When does a Dirac level dive? Critical couplings of the softened Coulomb field 1/√(r² + 0.0004)

In the continuum in three dimensions (ħ = c = 1, unit mass), the radial Dirac equations are G′ + κG/r = (1 + E − V)F and F′ − κF/r = (1 − E + V)G. Here V = −ζf, with f = 1/√(r² + 0.0004). For κ = −1, 1 and −2, bound the ζ at which the lowest level reaches the lower continuum, E = −1. Errors are relative to that ζ.

Bounds are rounded outwards (lower ones down, upper ones up). Errors come from the printed numbers.

At E = −1, eliminating F leaves the form ∫[(G′ + κG/r)²/(ζf) + (2 − ζf)G²] dr, which is positive until the level dives. Completing the square with any y(r) gives ζ ≥ inf L, where L = (2 + y′ − 2κy/r)/((1 + y²)f). Setting the form to zero for a trial G, with averages in G², gives ζ ≤ (1 + √(1 + PK))/P, with P = ⟨f⟩ and K = ⟨(G′/G + κ/r)²/f⟩. From a simple start, and with coefficients from convex optimization, each step adds the term that does best and can be rounded and proved in interval arithmetic, with near ties going to the shorter formula. A few of the others, picked by rank, are compared with it, using unrounded and uncertified optima. The tables give L at a few radii, the lower bound's error, and the time to round and prove it. Errors are measured from the middle of a validated node count's interval.

Take κ = −1.
1. With y = 0.9, L = (2 + 1.8/r)/(1.81f) ≥ 1.11, tightest at r ≈ 0.071.
2. Adding ln(1 + 100r) removes 93% of the error. That gain would be 91% as large with r/(0.1 + r) and 50% with r/√(0.0025 + r²). The constant drops out. With y = 0.386 ln(1 + 100r), y′ + 2y/r = 0.772(ln(1 + 100r)/r + 50/(1 + 100r)) and L ≥ 1.314, tightest at r ≈ 0.047 and 0.23.
3. Adding r/(0.0001 + r²) removes 49% of the error. That gain would be 66% as large with r e^(−100r) and under 1% with e^(−5r). With y = 0.385 ln(1 + 100r) − 0.0012r/(0.0001 + r²), y′ + 2y/r = 0.77(ln(1 + 100r)/r + 50/(1 + 100r)) − 12(3 + 10000r²)/(1 + 10000r²)² and L ≥ 1.3214, tightest at r ≈ 0.036 and 0.24.
4. Adding r e^(−5r) removes 51% of the error. That gain would be 79% as large with r/(0.04 + r²) and 7.1% with r/(0.005 + r). With y = 0.407 ln(1 + 100r) − 0.00134r/(0.0001 + r²) − 0.74r e^(−5r), y′ + 2y/r = 0.814(ln(1 + 100r)/r + 50/(1 + 100r)) − 13.4(3 + 10000r²)/(1 + 10000r²)² + 0.74(5r − 3)e^(−5r) and L ≥ 1.3253, tightest at r ≈ 0.053 and 0.37.
A node count gives 1.32900 < ζ < 1.32901.
step | L(0.01) | L(0.039) | L(0.1) | L(0.28) | L(0.9) | error | time
1 | 2.25 | 1.17 | 1.13 | 1.31 | 1.99 | 16% | 10 ms
2 | 1.561 | 1.316 | 1.319 | 1.317 | 1.405 | 1.1% | 50 ms
3 | 1.3428 | 1.3216 | 1.3283 | 1.3220 | 1.4095 | 0.57% | 0.1 s
4 | 1.3566 | 1.3268 | 1.3264 | 1.3256 | 1.3567 | 0.28% | 0.2 s
G = r e^(−11r) has P ≈ 10.0669 and K = ⟨11²/f⟩ ≈ 16.7527, so ζ ≤ 1.394 (4.9%). G = r^(3/2) e^(−10r^(1/3)) has P ≈ 7.30631 and K = ⟨(0.5/r − 10/(3r^(2/3)))²/f⟩ ≈ 10.3515, so ζ ≤ 1.3351 (0.46%).

Take κ = 1.
1. With y = −0.9, L = (2 + 1.8/r)/(1.81f) ≥ 1.11, tightest at r ≈ 0.071.
2. Adding 1/√r removes 84% of the error. That gain would be 90% as large with r/(0.02 + r). With y = 0.2 − 0.31/√r, y′ − 2y/r = −0.4/r + 0.775/r^(3/2) and L ≥ 1.4, tightest at r ≈ 0.035 and 0.20.
3. Adding e^(−20r) removes 57% of the error. That gain would be 93% as large with r/(0.0004 + r²). With y = 0.54 − 0.445/√r + 0.73e^(−20r), y′ − 2y/r = −1.08/r + 1.1125/r^(3/2) − 1.46(1/r + 10)e^(−20r) and L ≥ 1.432, tightest at r ≈ 0.067 and 0.34.
A node count gives 1.45576 < ζ < 1.45577.
step | L(0.01) | L(0.033) | L(0.08) | L(0.21) | L(0.7) | error | time
1 | 2.25 | 1.21 | 1.12 | 1.23 | 1.77 | 24% | 10 ms
2 | 1.751 | 1.406 | 1.429 | 1.401 | 1.873 | 3.8% | 50 ms
3 | 1.634 | 1.434 | 1.434 | 1.451 | 1.650 | 1.6% | 0.1 s
G = r² e^(−16r) has P ≈ 7.77728 and K = ⟨(3/r − 16)²/f⟩ ≈ 17.0718, so ζ ≤ 1.62 (11%). G = r^(5/2) e^(−15r^(1/3)) has P ≈ 6.34901 and K = ⟨(3.5/r − 5/r^(2/3))²/f⟩ ≈ 10.6986, so ζ ≤ 1.4652 (0.65%).

Take κ = −2.
1. With y = 1, L = (2 + 4/r)/(2f) ≥ 2.14, tightest at r ≈ 0.093.
2. Adding ln(1 + 100r) removes 93% of the error. That gain would be 95% as large with r/(0.1 + r). With y = 0.1 + 0.34 ln(1 + 100r), y′ + 4y/r = 0.4/r + 1.36 ln(1 + 100r)/r + 34/(1 + 100r) and L ≥ 2.306, tightest at r ≈ 0.056 and 0.34.
3. Adding r e^(−20r) removes 53% of the error. That gain would be 97% as large with r/√(0.0025 + r²). The constant drops out. With y = 0.3676 ln(1 + 100r) + 2r e^(−20r), y′ + 4y/r = 1.4704(ln(1 + 100r)/r + 25/(1 + 100r)) + (10 − 40r)e^(−20r) and L ≥ 2.3129, tightest at r ≈ 0.071 and 0.45.
A node count gives 2.31898 < ζ < 2.31899.
step | L(0.02) | L(0.054) | L(0.12) | L(0.27) | L(0.7) | error | time
1 | 2.86 | 2.19 | 2.15 | 2.28 | 2.70 | 7.7% | 20 ms
2 | 2.496 | 2.307 | 2.315 | 2.308 | 2.334 | 0.56% | 50 ms
3 | 2.4143 | 2.3137 | 2.3145 | 2.3177 | 2.3249 | 0.26% | 0.1 s
G = r² e^(−19r) has P ≈ 9.14430 and K = ⟨19²/f⟩ ≈ 48.1723, so ζ ≤ 2.408 (3.8%). G = r^(5/2) e^(−16r^(1/3)) has P ≈ 7.59535 and K = ⟨(0.5/r − 16/(3r^(2/3)))²/f⟩ ≈ 36.3769, so ζ ≤ 2.3241 (0.22%).

The local and trial bounds alone prove that κ = −1 dives before κ = 1, and prove that κ = 1 dives before κ = −2. With ζ = Z/137, they put the critical charge for κ = −1 between 181.5 and 183.0.